Anticommuting sets for the transverse-field Ising model on an infinite chain of linked triangles

Each site has a spin ½ with Pauli matrices X, Y, Z, and a string is a product of these. H is the sum of h over all shifts of the site numbers by multiples of 3. Enclose the ground-state energy per cell, e₀, for
  (a) h = −3Z₁Z₂ − 4Z₁Z₃ − 2Z₂Z₃ − 4Z₃Z₄ − X₁ − 4X₂ − X₃
  (b) h = −2Z₁Z₂ − 3Z₁Z₃ − 3Z₂Z₃ − 3Z₃Z₄ − 3X₁ − 3X₂ − 3X₃
  (c) h = Z₁Z₂ + 4Z₁Z₃ + Z₂Z₃ + Z₃Z₄ − X₁ − 2X₂ − X₃

Bounds are rounded outwards (lower ones down, upper ones up). Percentages come from the rounded numbers as printed.

(a) Giving each term its own lowest eigenvalue, e₀ ≥ −19. After averaging the state over shifts, a string and its shifts have the same mean. These terms anticommute:
  Z₁Z₂ with X₁, X₂
  Z₁Z₃ with X₁, X₃
  Z₂Z₃ with X₂, X₃
  Z₃Z₄ with X₃, X₄
A sum Σ aP of mutually anticommuting strings squares to Σ a², so it is at least −√(Σ a²). Splitting the terms into such groups,
  −X₁ − 4Z₁Z₃ ≥ −√(1 + 16) = −√17
  −4X₂ − 3Z₁Z₂ ≥ −√(16 + 9) = −5
  −X₃ − 4Z₃Z₄ ≥ −√(1 + 16) = −√17
  −2Z₂Z₃ ≥ −2
and e₀ ≥ −7 − 2√17 ≥ −15.2463.

Putting a = ⟨P⟩ gives Σ⟨P⟩² ≤ 1 on any such set. These inequalities can be added with weights, even where the sets overlap. The weighted sets
  3 × {Z₁Z₂, X₂}
  3 × {Z₁Z₃, X₁}
  2 × {Z₂Z₃, X₂}
  3 × {Z₃Z₄, X₃}
add up to 3⟨Z₁Z₂⟩² + 3⟨Z₁Z₃⟩² + 2⟨Z₂Z₃⟩² + 3⟨Z₃Z₄⟩² + 3⟨X₁⟩² + 5⟨X₂⟩² + 3⟨X₃⟩² ≤ 11. By Cauchy–Schwarz, with each squared coupling divided by its coefficient in that sum,
  ⟨h⟩² ≤ 11·(9/3 + 16/3 + 4/2 + 16/3 + 1/3 + 16/5 + 1/3) = 3223/15,
so e₀ ≥ −14.6584.

For an upper bound, take the state (unnormalized, with Z = 1 on ↑), repeated every three sites:
  |↓↑↓⟩ + 3|↓↓↓⟩ on sites 1, 2 and 3, with ⟨X₁⟩ = ⟨X₃⟩ = 0, ⟨Z₁⟩ = ⟨Z₃⟩ = −1, ⟨X₂⟩ = 3/5, ⟨Z₁Z₂⟩ = ⟨Z₂Z₃⟩ = 4/5, ⟨Z₁Z₃⟩ = 1
A term's mean is the product of its parts' means in the blocks. This gives ⟨h⟩ = −3·(4/5) − 4 − 2·(4/5) − 4·(−1)·(−1) − 4·(3/5) = −72/5 = −14.4.

Hence −14.6584 ≤ e₀ ≤ −14.4, a gap of 1.8% of the trial energy's depth below the spectrum's mean (at 0). A ring of 12 sites gives −14.506 (uncertified).

(b) Term by term, e₀ ≥ −20. Grouping the terms,
  −3X₁ − 3Z₁Z₃ ≥ −√(9 + 9) = −3√2
  −3X₂ − 3Z₂Z₃ ≥ −√(9 + 9) = −3√2
  −3X₃ − 3Z₃Z₄ ≥ −√(9 + 9) = −3√2
  −2Z₁Z₂ ≥ −2
and e₀ ≥ −2 − 9√2 ≥ −14.7280.

The weighted sets
  2 × {Z₁Z₂, X₁}
  1 × {Z₁Z₂, X₂}
  3 × {Z₁Z₃, X₁}
  1 × {Z₁Z₃, X₃}
  4 × {Z₂Z₃, X₂}
  4 × {Z₃Z₄, X₃}
add up to 3⟨Z₁Z₂⟩² + 4⟨Z₁Z₃⟩² + 4⟨Z₂Z₃⟩² + 4⟨Z₃Z₄⟩² + 5⟨X₁⟩² + 5⟨X₂⟩² + 5⟨X₃⟩² ≤ 15. By Cauchy–Schwarz,
  ⟨h⟩² ≤ 15·(4/3 + 9/4 + 9/4 + 9/4 + 9/5 + 9/5 + 9/5) = 809/4,
so e₀ ≥ −√809/2 ≥ −14.2215.

For an upper bound, take these blocks side by side, repeated every three sites:
  5|↑⟩ + |↓⟩ on site 1, with ⟨X₁⟩ = 5/13, ⟨Z₁⟩ = 12/13
  3|↑⟩ + |↓⟩ on site 2, with ⟨X₂⟩ = 3/5, ⟨Z₂⟩ = 4/5
  5|↑⟩ + |↓⟩ on site 3, with ⟨X₃⟩ = 5/13, ⟨Z₃⟩ = 12/13
This gives ⟨h⟩ = −2·(12/13)·(4/5) − 3·(12/13)·(12/13) − 3·(4/5)·(12/13) − 3·(12/13)·(12/13) − 3·(5/13) − 3·(3/5) − 3·(5/13) ≤ −12.9124.

Hence −14.2215 ≤ e₀ ≤ −12.9124, a gap of 10% of the trial energy's depth below the spectrum's mean (at 0). A ring of 12 sites gives −12.991.

(c) Term by term, e₀ ≥ −11. Grouping the terms,
  −X₁ + Z₁Z₂ ≥ −√(1 + 1) = −√2
  −2X₂ + Z₂Z₃ ≥ −√(4 + 1) = −√5
  −X₃ + 4Z₁Z₃ ≥ −√(1 + 16) = −√17
  Z₃Z₄ ≥ −1
and e₀ ≥ −1 − √2 − √5 − √17 ≥ −8.7734.

The weighted sets
  4 × {Z₁Z₂, X₂}
  8 × {Z₁Z₃, X₁}
  4 × {Z₁Z₃, X₃}
  4 × {Z₂Z₃, X₂}
  3 × {Z₃Z₄, X₃}
add up to 4⟨Z₁Z₂⟩² + 12⟨Z₁Z₃⟩² + 4⟨Z₂Z₃⟩² + 3⟨Z₃Z₄⟩² + 8⟨X₁⟩² + 8⟨X₂⟩² + 7⟨X₃⟩² ≤ 23. By Cauchy–Schwarz,
  ⟨h⟩² ≤ 23·(1/4 + 16/12 + 1/4 + 1/3 + 1/8 + 4/8 + 1/7) = 11339/168,
so e₀ ≥ −8.2155.

For an upper bound, take these blocks side by side, repeated every three sites:
  |↑⟩ + 7|↓⟩ on site 1, with ⟨X₁⟩ = 7/25, ⟨Z₁⟩ = −24/25
  |↑⟩ + |↓⟩ on site 2, with ⟨X₂⟩ = 1, ⟨Z₂⟩ = 0
  7|↑⟩ + |↓⟩ on site 3, with ⟨X₃⟩ = 7/25, ⟨Z₃⟩ = 24/25
This gives ⟨h⟩ = 4·(−24/25)·(24/25) + (24/25)·(−24/25) − 7/25 − 2 − 7/25 = −7.168.

Hence −8.2155 ≤ e₀ ≤ −7.168, a gap of 15% of the trial energy's depth below the spectrum's mean (at 0). A ring of 12 sites gives −7.213.